Frustrating spins 5/2 on a centred tetrahedron

All 5 sites have spin s = 5/2. H = Σ J Sᵢ·Sⱼ over 10 bonds:
J = 4 on 2–5, 3–5, 4–5
J = 3 on 1–2, 1–3, 1–4
J = x on 1–5, 2–3, 2–4, 3–4
As x rises from 0, bound the first point x* at which the ground state's total spin changes.

Bounds are rounded outwards (lower ones down, upper ones up), and the intercepts and slopes of the states' lines are rounded up. Percentages come from the printed bounds.

Write H = A + xB. For x ≤ 0, Lieb–Mattis applies to the sublattices {1,5} and {2,3,4}, of spins 2×5/2 = 5 and 3×5/2 = 15/2, so S = 5/2. Let E be the lowest energy with S = 5/2, and F that of the other 12 sectors. Certified diagonalization (<0.1 s) gives, at x = 0:
S | multiplets | energy ≥ | slope ⟨B⟩ ≤
1/2 | 45 | −113.751 | 11.001
3/2 | 84 | −131.251 | 17.501
5/2 | 111 | −148.751 | 25.001
7/2 | 120 | −136.916 | 24.887
9/2 | 115 | −121.652 | 24.750
11/2 | 100 | −102.919 | 24.599
The 7 sectors left out have energy ≥ −80.663.

Split B into solvable pieces, with S(…) summing spins:
  0.5 S(2,3,4)² ≥ 0.5×(1/2)×(3/2) = 0.375
  S₁·S₅ ≥ −(5/2)×(5/2 + 1) = −8.75
Subtract the squares' s(s+1) terms, 1.5×8.75 = 13.125. So B ≥ 0.375 − 8.75 − 13.125 = −21.5. By Weyl, F ≥ −136.916 − 21.5x while E's state at x = 0 gives E ≤ −148.749 + 25.001x, so x* ≥ 11.833/46.501 ≥ 0.254.

E and F are concave, so they lie above their chords and below their states' lines ⟨A⟩ + x⟨B⟩. The spin holds while one of E's lines is under F's chords, and has changed once one of F's lines is under E's chords. A coarse scan first finds the spin changed at x = 3, so start there.
x = 3: E ≥ −73.751 with line −148.749 + 25.001x, and F ≥ −80.751 (S = 1/2) with line −113.749 + 11.001x.
  −148.749 + 25.001x minus F's chord is −11.833 at 0 and 7.005 at 3, so x* ≥ 3×11.833/18.838 ≥ 1.88.
  −113.749 + 11.001x minus E's chord is 35.002 at 0 and −6.995 at 3, so x* ≤ 3×35.002/41.997 ≤ 2.51.
x = 2.2: E ≥ −93.751 with line −148.749 + 25.001x, and F ≥ −92.751 (S = 3/2) with line −131.249 + 17.501x.
  [0, 2.2] is safe: at worst, at 2.2, −93.746 < −92.751.
  −148.749 + 25.001x minus F's chord is −0.9958 at 2.2 and 7.005 at 3, so x* ≥ 2.2 + 0.8×0.9958/8.0008 ≥ 2.299.
  −131.249 + 17.501x minus E's chord is 1.0042 at 2.2 and −4.995 at 3, so x* ≤ 2.2 + 0.8×1.0042/5.9992 ≤ 2.3340.
x = 2.35: E ≥ −90.001 with line −148.749 + 25.001x, and F ≥ −90.126 (S = 3/2) with line −131.249 + 17.501x.
  −148.749 + 25.001x minus F's chord is −0.9958 at 2.2 and 0.12935 at 2.35, so x* ≥ 2.2 + 0.15×0.9958/1.12515 ≥ 2.3327.

So 2.3327 ≤ x* ≤ 2.3340. The width is 0.056% of the lower end, and Weyl's bound reached 11% of that end. To first order in x, S = 3/2 would cross at (−131.251 + 148.751)/(25.001 − 17.501) ≈ 2.33. Classical spins start to cant near 2.33. Further diagonalization finds a ground state with S = 3/2 at x = 2.34; S = 1/2 at x = 3, 4.5, 6, 9, 15 and 30.